7 repelling beads joined by 9 springs

Classical beads a to g move in a plane. Each of the springs ab, ac, bc, be, bg, cd, cg, de, ef has the energy r²/2, and each of the 21 pairs of beads adds −ln r, r being their distance. Springs can cross. Enclose the lowest energy E₀.

Bounds are rounded outwards (lower ones down, upper ones up), the best c down, and energies in other dimensions up. Unless stated otherwise, gaps come from the printed bounds, and shares of the gap are rounded so that they add up.

For any w > 0, −ln r ≥ m(w) − wr²/2 with m = (1 + ln w)/2, and equality at w = 1/r². Giving each pair a weight w leaves Σ m(w) plus a quadratic form in the positions, with the matrix Ω = L − L(w), where L is the springs' graph Laplacian and L(w) that of the weights. So Ω ⪰ 0 proves E₀ ≥ Σ m(w).

Equal weights. The degrees are 2, 4, 4, 2, 3, 1, 2, and det(λ − L) = λ(λ − 2)(λ⁵ − 16λ⁴ + 94λ³ − 246λ² + 274λ − 98). Its lowest nonzero root, 0.6638, must cover the eigenvalue 7w of L(w), so w = 0.09482 (rounded down) and E₀ ≥ −14.24.

Paths. There are 9, 9, 3 pairs at graph distances D = 1, 2, 3. Try w = c/D². By Cauchy–Schwarz a pair's r² is at most D times the sum of r² along a shortest path, so it loads each spring there by c/D, shared equally among such paths. The loads, divided by c, are
be: 1 + 4/2 + (5/2)/3 = 3.8333
ef: 1 + 2/2 + 3/3 = 3
cd: 1 + 3/2 + (1/2)/3 = 2.6667
de: 1 + 2/2 + (1/2)/3 = 2.1667
ab bg: 1 + (3/2)/2 + 1/3 = 2.0833
ac cg: 1 + (3/2)/2 = 1.75
bc: 1 + 1/2 + (1/2)/3 = 1.6667
Loads up to 1 keep Ω ⪰ 0, so c ≈ 0.2609. The unrounded c gives m ≈ −0.1719, −0.8650, −1.2705 and E₀ ≥ −13.15. Testing Ω directly allows c = 0.3768, for −9.29.

Free weights. E is convex in the Gram matrix of the beads, so its minimum in 6 dimensions is easy to find, and its unrounded distances give the best w, here rounded down.
pairs | D | r | w | m | r in 2D
ab bg | 1 | 1.415 | 0.499 | 0.1524 | 1.17–1.71
ac cg | 1 | 1.283 | 0.607 | 0.2504 | 1.03–1.49
bc | 1 | 0.974 | 1.05 | 0.5244 | 0.86
be | 1 | 2.155 | 0.215 | −0.2686 | 2.18
cd | 1 | 1.746 | 0.327 | −0.0589 | 1.75
de | 1 | 1.403 | 0.507 | 0.1604 | 1.35
ef | 1 | 1.759 | 0.323 | −0.0651 | 1.76
ad dg | 2 | 2.742 | 0.133 | −0.5087 | 2.69–2.95
ae eg | 2 | 3.335 | 0.0898 | −0.7051 | 3.28–3.64
ag | 2 | 1.782 | 0.315 | −0.0776 | 1.62
bd | 2 | 1.852 | 0.291 | −0.1172 | 1.79
bf | 2 | 3.861 | 0.067 | −0.8515 | 3.89
ce | 2 | 2.631 | 0.144 | −0.4690 | 2.61
df | 2 | 2.982 | 0.112 | −0.5946 | 2.94
af fg | 3 | 5.025 | 0.0396 | −1.1145 | 4.92–5.40
cf | 3 | 4.390 | 0.0518 | −0.9802 | 4.37
Ω has the diagonal 0.317, 1.379, 1.213, 0.497, 1.631, 0.367, 0.317, and exact elimination finds only the positive pivots 0.317, 0.586, 0.167, 0.01, 0.03, 0.0006. So E₀ ≥ −6.65. Weights of 14 digits (<0.01 s) give −6.64, and with the best of 150 descents in 2D,
−6.64 ≤ E₀ ≤ −6.43.

Relative to the spring energy, which the virial theorem fixes at 10.5, the gap is 74% with equal weights, 64% with paths, 27% with the best c and 2.0% with free weights. The relaxed optimum spans 3 dimensions (numerically), with Σx² = 20.4, 1.59, 1.59 along its principal axes. The trial has Σx² = 21.7, 2.57. Of the gap, from unrounded values, 6.5% is the quadratic form Ω, and the tangents lose 93.5%, led by the rows of ab (35.9%), ac (34.4%) and bc (7.7%). The best energies found in 1D (−5.03) and in 3D (−6.63) obey the same bound.